Thermal correlation of the spin-½ XXZ model on the simple cubic lattice at T = 16

The infinite simple cubic lattice has a site at each integer (x,y,z). Bonds join sites that differ by (1,0,0), (0,1,0) or (0,0,1). Each site has Pauli matrices X, Y, Z, and H is the sum of XᵢXⱼ + YᵢYⱼ + 3 ZᵢZⱼ over bonds. Bound ⟨Z₁Z₂⟩, where spin 1 is on the site at (0,0,0) and spin 2 is on the site at (1,0,0), in any equilibrium state at temperature T = 16 that has all of H's symmetries.

Bounds are rounded outwards (lower ones down, upper ones up), unless marked "about". Gaps come from the printed numbers.

In equilibrium no local operator a can lower the free energy, which gives the energy–entropy balance ⟨a†[H,a]⟩/T ≥ ⟨a†a⟩ ln(⟨a†a⟩/⟨aa†⟩). The right side is convex, and so at least its tangent (1 + t)⟨a†a⟩ − c⟨aa†⟩ whenever c ≥ eᵗ.

Number the nearby sites 3 = (−1,0,0), 4 = (0,1,0), 5 = (0,−1,0), 6 = (0,0,1), 7 = (0,0,−1), 8 = (2,0,0), 9 = (1,1,0), 10 = (1,−1,0), 11 = (1,0,1), 12 = (1,0,−1). Then [H, X₁] = −2iZ₁Y₂ − 2iZ₁Y₃ + 6iY₁Z₂ + 6iY₁Z₃ − 2iZ₁Y₄ − 2iZ₁Y₅ + 6iY₁Z₄ + 6iY₁Z₅ − 2iZ₁Y₆ − 2iZ₁Y₇ + 6iY₁Z₆ + 6iY₁Z₇ and [H, Z₁] = −2iY₁X₂ − 2iY₁X₃ + 2iX₁Y₂ + 2iX₁Y₃ − 2iY₁X₄ − 2iY₁X₅ + 2iX₁Y₄ + 2iX₁Y₅ − 2iY₁X₆ − 2iY₁X₇ + 2iX₁Y₆ + 2iX₁Y₇, and so on. Symmetry, with complex conjugation, reduces the averages needed below to m₁ = ⟨Z₁Z₂⟩, m₂ = ⟨X₁X₂⟩, m₃ = ⟨Z₂Z₃⟩, m₄ = ⟨Z₂Z₄⟩, m₅ = ⟨X₂X₃⟩ and m₆ = ⟨X₂X₄⟩. Each inequality is scaled to whole numbers.

For a lower bound:
a = X₁X₂ − Y₁Y₂ has ⟨a†a⟩ = 2 + 2m₁, ⟨aa†⟩ = 2 + 2m₁ and ⟨a†[H,a]⟩ = −120m₁ − 40m₂ − 24m₃ − 96m₄, and with t = 0, c = 1 gives −15m₁ − 5m₂ − 3m₃ − 12m₄ ≥ 0.
a = X₂ + X₁ + iY₁Z₂ + iZ₁Y₂ has ⟨a†a⟩ = 4 − 4m₁ + 8m₂, ⟨aa†⟩ = 4 + 4m₁ and ⟨a†[H,a]⟩ = 16 − 136m₁ − 48m₂ + 24m₃ + 96m₄ − 16m₅ − 64m₆, and with t = 2, c = 15/2 gives 38 + 67m₁ − 54m₂ + 3m₃ + 12m₄ − 2m₅ − 8m₆ ≥ 0.
a = X₂ − X₁ − iY₁Z₂ + iZ₁Y₂ has ⟨a†a⟩ = 4 − 4m₁ − 8m₂, ⟨aa†⟩ = 4 + 4m₁ and ⟨a†[H,a]⟩ = 32 − 152m₁ − 144m₂ + 24m₃ + 96m₄ + 16m₅ + 64m₆, and with t = 2, c = 15/2 gives 40 + 65m₁ + 30m₂ + 3m₃ + 12m₄ + 2m₅ + 8m₆ ≥ 0.
The positive operator (1 − X₂X₄)(1 − Y₂Y₄) gives 1 − m₄ − 2m₆ ≥ 0.
Added with weights 11, 4, 9, 20, these make 532 + 688m₁ − m₂ + 6m₃ + 4m₄ + 10m₅ ≥ 0. As no m exceeds 1 in size, m₁ ≥ −553/688, about −0.804.

For an upper bound:
a = X₁X₂ + Y₁Y₂ has ⟨a†a⟩ = 2 − 2m₁, ⟨aa†⟩ = 2 − 2m₁ and ⟨a†[H,a]⟩ = −120m₁ − 40m₂ + 24m₃ + 96m₄, and with t = 0, c = 1 gives −15m₁ − 5m₂ + 3m₃ + 12m₄ ≥ 0.
a = X₂ + X₁ − iY₁Z₂ − iZ₁Y₂ has ⟨a†a⟩ = 4 + 4m₁, ⟨aa†⟩ = 4 − 4m₁ + 8m₂ and ⟨a†[H,a]⟩ = −16 − 136m₁ − 80m₂ − 24m₃ − 96m₄, and with t = 0, c = 1 gives −2 − 33m₁ + 6m₂ − 3m₃ − 12m₄ ≥ 0.
a = X₂ − X₁ + iY₁Z₂ − iZ₁Y₂ has ⟨a†a⟩ = 4 + 4m₁, ⟨aa†⟩ = 4 − 4m₁ − 8m₂ and ⟨a†[H,a]⟩ = −32 − 152m₁ − 80m₂ − 24m₃ − 96m₄, and with t = −1/8, c = 23/26 gives −51 − 430m₁ − 314m₂ − 39m₃ − 156m₄ ≥ 0.
Added with weights 264, 255, 1, these make −561 − 12805m₁ − 104m₂ − 12m₃ − 48m₄ ≥ 0. As no m exceeds 1 in size, m₁ ≤ −397/12805, about −0.031.

Imposing this for every a on k connected sites, at 12 equally spaced t up to ±1.1, with stationarity and positive density matrices on k + 1 sites, is a semidefinite program. Gaps are relative to the size of a 14-site cluster's uncertified −0.21.
k | shapes of k sites | unknown averages | m₁ ≥ | m₁ ≤ | gap | time
1 | 1 | 2 | −1.000 | 0.145 | 545% | 0.1 s
2 | 1 | 6 | −1.000 | −0.043 | 456% | 0.2 s
3 | 2 | 69 | −0.996 | −0.062 | 445% | 2 s
The short lower bound above beats the rows k = 2 and 3, whose grid lacks its t = 0 and 2.

At k = 3, the range is [−1.000, 1.000] without the balance inequalities, [−0.996, −0.060] with only the negative t, [−0.996, −0.060] with only the positive t, and [−1.000, −0.059] with four t up to ±0.9. Leaving out stationarity gives [−0.999, −0.062]. At other temperatures, with the t spaced to suit, it is [−0.070, −0.036] at T = 64, [−0.248, −0.054] at T = 32, [−0.997, −0.049] at T = 8 and [−1.000, −0.016] at T = 4.